Choosing moments to bound the energy of the anion of pyridine in the Hubbard model

The neutral parent is C₅H₅N, with the SMILES c1ccncc1. Its six heavy atoms, numbered in that order, have one π orbital each, and the six bonds are 1–2–3–4–5–6 and 1–6. The Hamiltonian is H = −t Σ hᵢⱼ + Σ εᵢnᵢ + U Σ nᵢ↑nᵢ↓, where hᵢⱼ = Σσ (c†ᵢσ cⱼσ + h.c.) hops along a bond. Here t = 1 and U = 2, so energies are in units of t. The site energy εᵢ is −0.5 on nitrogen 4, and 0 elsewhere.

E₀ is the lowest energy of this finite lattice model with seven π electrons. Which of 10 families of constraints raise a lower bound on it most?

Bounds are rounded outwards (lower ones down, upper ones up), and in the table of candidates, shares between 1.5% and 2% are rounded down. Unless stated otherwise, gaps and percentages come from the printed numbers.

The Hückel levels are −2.107, −1.167, −1, 0.841, 1 and 1.934, so seven free electrons leave an open shell, with one in the orbital at 0.841, at a total of −7.71. With the interaction, the best determinant found gives E₀ ≤ −3.7099, and a Lanczos vector of spin 1/2 over 300 determinants gives E₀ ≤ −4.0317. Their difference, 0.3218, serves as the correlation energy.

A ground state chosen with total Sᶻ = ½ makes the matrix ⟨A†B⟩ positive semidefinite for A, B in any list of operators, and has ⟨A†(Σnᵢ − 7)⟩ = ⟨A†(Sᶻ − ½)⟩ = 0, so the least ⟨H⟩ under these conditions is a lower bound. The first list has 1, cᵢσ, nᵢ, nᵢ↑nᵢ↓, cᵢ↑cᵢ↓, the spins Sᵢ and their adjoints. Averaging over the symmetry (2↔6, 3↔5) leaves 123 unknown moments, and the bound is −5.7084. No state has the optimal moments found. They make atom 2 empty, single and double with probabilities p₀ = 0.000, p₁ = 0.939 and p₂ = 0.061, for which Cauchy–Schwarz limits √(⟨h₁₂⟩² + ⟨h₂₃⟩²) to √(8p₁)(√p₀ + √p₂) = 0.68, yet they have √(1.060² + 1.513²) = 1.85.

At atom 1 the equations of motion are
  [c₁↑, H] = −c₂↑ − c₆↑ + 2n₁↓c₁↑,
  [n₁↓c₁↑, H] = 2n₁↓c₁↑ − (n₁↓c₂↑ − S⁻₁c₂↓ + c†₂↓c₁↑c₁↓) − (n₁↓c₆↑ − S⁻₁c₆↓ + c†₆↓c₁↑c₁↓).
They suggest some of these 10 candidates, each taken together with adjoints, spin-rotated images and i ↔ j:
- Hubbard operators: nᵢ↓cᵢ↑ on the 6 atoms
- bond hops: c†ᵢσ cⱼσ′ on the 6 bonds
- bond pairs: cᵢσ cⱼσ′ on the 6 bonds
- spin-dressed electrons: Sᶻᵢcⱼ↑ + S⁻ᵢcⱼ↓ on the 6 bonds
- charge-dressed electrons: nᵢcⱼ↑ on the 6 bonds
- electron triples: cᵢ↑cᵢ↓cⱼ↑ on the 6 bonds
- distant pairs: cᵢσ cₖσ′ on the 6 pairs i, k two bonds apart
- three-site operators: the spin-½ parts of c†cc, one factor per atom, on the 6 connected triples
- three-site density matrices: ρ ⪰ 0 on the 6 connected triples
- stationarity conditions: ⟨[H, A†B]⟩ = 0, true of any eigenstate, for A and B of the form cᵢ↑ or nᵢ↓cᵢ↑

Each round tries every candidate left. The table gives the share of the remaining gap that it closes, and the best is kept. A row ends when its family is kept. We stop after six rounds. Figures for sets whose bounds aren't printed use unrounded values.

candidate | round 1 | round 2 | round 3 | round 4 | round 5 | round 6
Hubbard operators | 78%
bond hops | 77% | 14% | 5% | 5% | 6% | 1.8%
bond pairs | 29% | 0% | 0% | 1% | 9% | 1.8%
spin-dressed electrons | 0% | 57%
charge-dressed electrons | 35% | 21% | 16% | 19% | 44%
electron triples | 0% | 0% | 0% | 1% | 1.5% | 0%
distant pairs | <0.1% | 0% | <0.1% | 0% | 0% | 0%
three-site operators | 0% | 10% | 31% | 47%
three-site density matrices | 74% | 43% | 37%
stationarity conditions | 0% | 1% | 0.2% | 15% | 7% | 6%

round | added | moments | largest block | seconds for the kept set | E₀ ≥ | gap/correlation energy
1 | Hubbard operators | 173 | 11 | 0.1 | −4.4021 | 115%
2 | spin-dressed electrons | 339 | 14 | 0.3 | −4.1927 | 50%
3 | three-site density matrices | 781 | 14 | 2.5 | −4.1336 | 32%
4 | three-site operators | 1635 | 32 | 11 | −4.0858 | 17%
5 | charge-dressed electrons | 1979 | 38 | 16 | −4.0622 | 9.5%
6 | stationarity conditions | 1995 | 38 | 15 | −4.0604 | 8.9%

The spin-dressed electrons work together with the Hubbard operators: they raise the bound by under 0.001 in round 1, but by 0.2094 in round 2. Once the Hubbard operators are in, the gain from bond hops falls from 1.287 to 0.051. Leaving one family out of the final set multiplies its gap by 3.0 (Hubbard operators), 2.8 (spin-dressed electrons), 1.24 (three-site density matrices), 2.5 (three-site operators), 1.76 (charge-dressed electrons) and 1.06 (stationarity conditions).

Here are some uncertified moments of the optima found, beside the symmetry-averaged trial state's. Spin correlations are left out where the energy needn't fix them yet.

moment | round 1 | round 2 | round 6 | trial state
⟨n₁⟩ | 1.153 | 1.165 | 1.195 | 1.221
⟨n₂⟩ | 1.138 | 1.132 | 1.111 | 1.094
⟨n₃⟩ | 1.139 | 1.127 | 1.109 | 1.096
⟨n₄⟩ | 1.293 | 1.318 | 1.364 | 1.398
⟨n₁↑n₁↓⟩ | 0.224 | 0.249 | 0.279 | 0.296
⟨n₂↑n₂↓⟩ | 0.214 | 0.235 | 0.237 | 0.234
⟨n₃↑n₃↓⟩ | 0.216 | 0.232 | 0.234 | 0.232
⟨n₄↑n₄↓⟩ | 0.330 | 0.365 | 0.409 | 0.433
⟨h₁₂⟩ | 1.091 | 1.080 | 1.034 | 0.993
⟨h₂₃⟩ | 1.151 | 1.210 | 1.323 | 1.431
⟨h₃₄⟩ | 1.051 | 1.025 | 0.962 | 0.904
⟨S₁·S₂⟩ | – | −0.220 | −0.151 | −0.132
⟨S₂·S₃⟩ | – | −0.266 | −0.263 | −0.302
⟨S₃·S₄⟩ | – | −0.172 | −0.107 | −0.083

With the multipliers checked in interval arithmetic, the families kept give −4.0604 ≤ E₀ ≤ −4.0317. For other values of U, here is the bracket with the first list and Hubbard operators, and the share of it that one more family closes.

U | 1 | 4 | 8 | 16
E₀ ≤ | −5.778 | −0.996 | 4.008 | 12.681
E₀ ≥ | −5.899 | −1.749 | 2.955 | 11.504
bond hops | 12% | 12% | 5% | 1%
bond pairs | 0% | 0% | 0% | 0%
spin-dressed electrons | 57% | 53% | 52% | 53%
charge-dressed electrons | 20% | 22% | 26% | 37%
electron triples | 0% | 0% | 0% | 0%
distant pairs | 0% | 0% | 0% | 0%
three-site operators | 14% | 7% | 5% | 3%
three-site density matrices | 35% | 53% | 68% | 81%
stationarity conditions | 2% | 0.3% | 0.1% | 0.1%